Testing the largest local energy for a Morse-like well

(a) A particle on the line has H = −d²/dx² + V with V = 2e^(−4x) − 4e^(−x) (ħ²/2m = 1). E₀ is its lowest energy. Put y = e^(−x) > 0, so that y′ = −y and V = 2y⁴ − 4y. Let φ > 0 have −φ′/φ = W, where W = −4y² + y/2 − 1. Prove or refute the claim E₀ ≤ sup Hφ/φ.
(b) As in (a), with V = 2e^(−4x) − 6e^(−x) (which becomes 2y⁴ − 6y) and W = −4y² − 3y − 3/2.
(c) As in (a), with V = 2e^(−4x) − 10e^(−x) (which becomes 2y⁴ − 10y) and W = −2y² + y/2 − 3.

Bounds are rounded outwards (lower ones down, upper ones up). Gaps and percentages come from the rounded numbers as printed.

(a) The local energy is U = Hφ/φ = V + W′ − W². Here
  W′ = 8y² − y/2 and W² = 16y⁴ − 4y³ + 33y²/4 − y + 1
  U = −14y⁴ + 4y³ − y²/4 − 7y/2 − 1
  −1 − U = 14y⁴ − 4y³ + y²/4 + 7y/2 = y(y − 2/3)²(14y + 63/8) + 163y³/24 + 163y²/36 ≥ 0
so sup U ≤ −1. That would bound E₀ if φ were a trial state, but it is not normalizable.

The other half of Barta's inequality, E₀ ≥ inf U, holds for any other W too, and needs no decay. With W = ky² + by + a, U = (2 − k²)y⁴ − 2bky³ − (2ak + b² + 2k)y² − (2ab + b + 4)y − a², and inf U is largest near a = 0.828, b = −1.24 and k = −1.01. For W = −y² − 6y/5 + 4/5,
  W′ = 2y² + 6y/5 and W² = y⁴ + 12y³/5 − 4y²/25 − 48y/25 + 16/25
  U = y⁴ − 12y³/5 + 54y²/25 − 22y/25 − 16/25
  U + 4/5 = y⁴ − 12y³/5 + 54y²/25 − 22y/25 + 4/25 = (y − 4/5)²[(y − 2/5)² + 2/25] + 2y/125 + 4/625 ≥ 0
so E₀ ≥ −4/5 = −0.8. That exceeds −1, so the claim is false.

Upper bound. Take ψ = χ = y e^(−5y/2), so that ψ′/χ = 5y/2 − 1. Averaging over the normalized χ², ⟨yⁿ⁺¹⟩/⟨yⁿ⟩ = (n + 2)/5, so ⟨y⟩ = 2/5, ⟨y²⟩ = 6/25 and ⟨y⁴⟩ = 24/125. Then
  kinetic = ⟨25y²/4 − 5y + 1⟩ = 3/2 − 2 + 1 = 1/2
  potential = ⟨2y⁴ − 4y⟩ = 48/125 − 8/5 = −152/125
and E₀ ≤ 1/2 − 152/125 = −179/250 = −0.716.

So −0.800 ≤ E₀ ≤ −0.716, a gap of 11% of the binding energy. Numerically (uncertified) E₀ ≈ −0.7458. On the same scale the lower bound misses it by 7.3%, and the upper by 4.0%.

(b) Here
  W′ = 8y² + 3y and W² = 16y⁴ + 24y³ + 21y² + 9y + 9/4
  U = −14y⁴ − 24y³ − 13y² − 12y − 9/4
  −9/4 − U = 14y⁴ + 24y³ + 13y² + 12y ≥ 0
so sup U ≤ −9/4 = −2.25. That would bound E₀ if φ were a trial state, but it is not normalizable.

With W = ky² + by + a, U = (2 − k²)y⁴ − 2bky³ − (2ak + b² + 2k)y² − (2ab + b + 6)y − a², and inf U is largest near a = 1.27, b = −1.33 and k = −1.04. For W = −y² − 7y/5 + 13/10,
  W′ = 2y² + 7y/5 and W² = y⁴ + 14y³/5 − 16y²/25 − 91y/25 + 169/100
  U = y⁴ − 14y³/5 + 66y²/25 − 24y/25 − 169/100
  U + 91/50 = y⁴ − 14y³/5 + 66y²/25 − 24y/25 + 13/100 = (y² − 7y/5 + 1/3)² + (1/75)(y − 1)² + 1/180 ≥ 0
so E₀ ≥ −91/50 = −1.82. That exceeds −9/4, so the claim is false.

Upper bound. Take ψ = χ = y² e^(−10y/3), so that ψ′/χ = 10y/3 − 2. Averaging over the normalized χ², ⟨yⁿ⁺¹⟩/⟨yⁿ⟩ = 3(n + 4)/20, so ⟨y⟩ = 3/5, ⟨y²⟩ = 9/20 and ⟨y⁴⟩ = 1701/4000. Then
  kinetic = ⟨100y²/9 − 40y/3 + 4⟩ = 5 − 8 + 4 = 1
  potential = ⟨2y⁴ − 6y⟩ = 1701/2000 − 18/5 = −5499/2000
and E₀ ≤ 1 − 5499/2000 = −3499/2000 < −1.749.

So −1.820 ≤ E₀ ≤ −1.749, a gap of 4.0% of the binding energy. Numerically (uncertified) E₀ ≈ −1.7866. On the same scale the lower bound misses it by 1.9%, and the upper by 2.1%.

(c) Here
  W′ = 4y² − y/2 and W² = 4y⁴ − 2y³ + 49y²/4 − 3y + 9
  U = −2y⁴ + 2y³ − 33y²/4 − 15y/2 − 9
  −9 − U = 2y⁴ − 2y³ + 33y²/4 + 15y/2 = 2y²(y − 1/2)² + 31y²/4 + 15y/2 ≥ 0
so sup U ≤ −9. That would bound E₀ if φ were a trial state, but it is not normalizable.

With W = ay², U = (2 − a²)y⁴ − 2ay² − 10y, and inf U is largest near a = −0.862. For W = −y²,
  W′ = 2y² and W² = y⁴
  U = y⁴ + 2y² − 10y
  U + 36/5 = y⁴ + 2y² − 10y + 36/5 = y(y − 1)²(y + 2) + 5(y − 6/5)² ≥ 0
so E₀ ≥ −36/5 = −7.2. That exceeds −9, so the claim is false.

Upper bound. Take ψ = χ = y³ e^(−7y/2), so that ψ′/χ = 7y/2 − 3. Averaging over the normalized χ², ⟨yⁿ⁺¹⟩/⟨yⁿ⟩ = (n + 6)/7, so ⟨y⟩ = 6/7, ⟨y²⟩ = 6/7 and ⟨y⁴⟩ = 432/343. Then
  kinetic = ⟨49y²/4 − 21y + 9⟩ = 21/2 − 18 + 9 = 3/2
  potential = ⟨2y⁴ − 10y⟩ = 864/343 − 60/7 = −2076/343
and E₀ ≤ 3/2 − 2076/343 = −3123/686 < −4.55.

So −7.20 ≤ E₀ ≤ −4.55, a gap of 77% of the zero-point energy (3.45). Numerically (uncertified) E₀ ≈ −4.628. On the same scale the lower bound misses it by 75%, and the upper by 2.3%.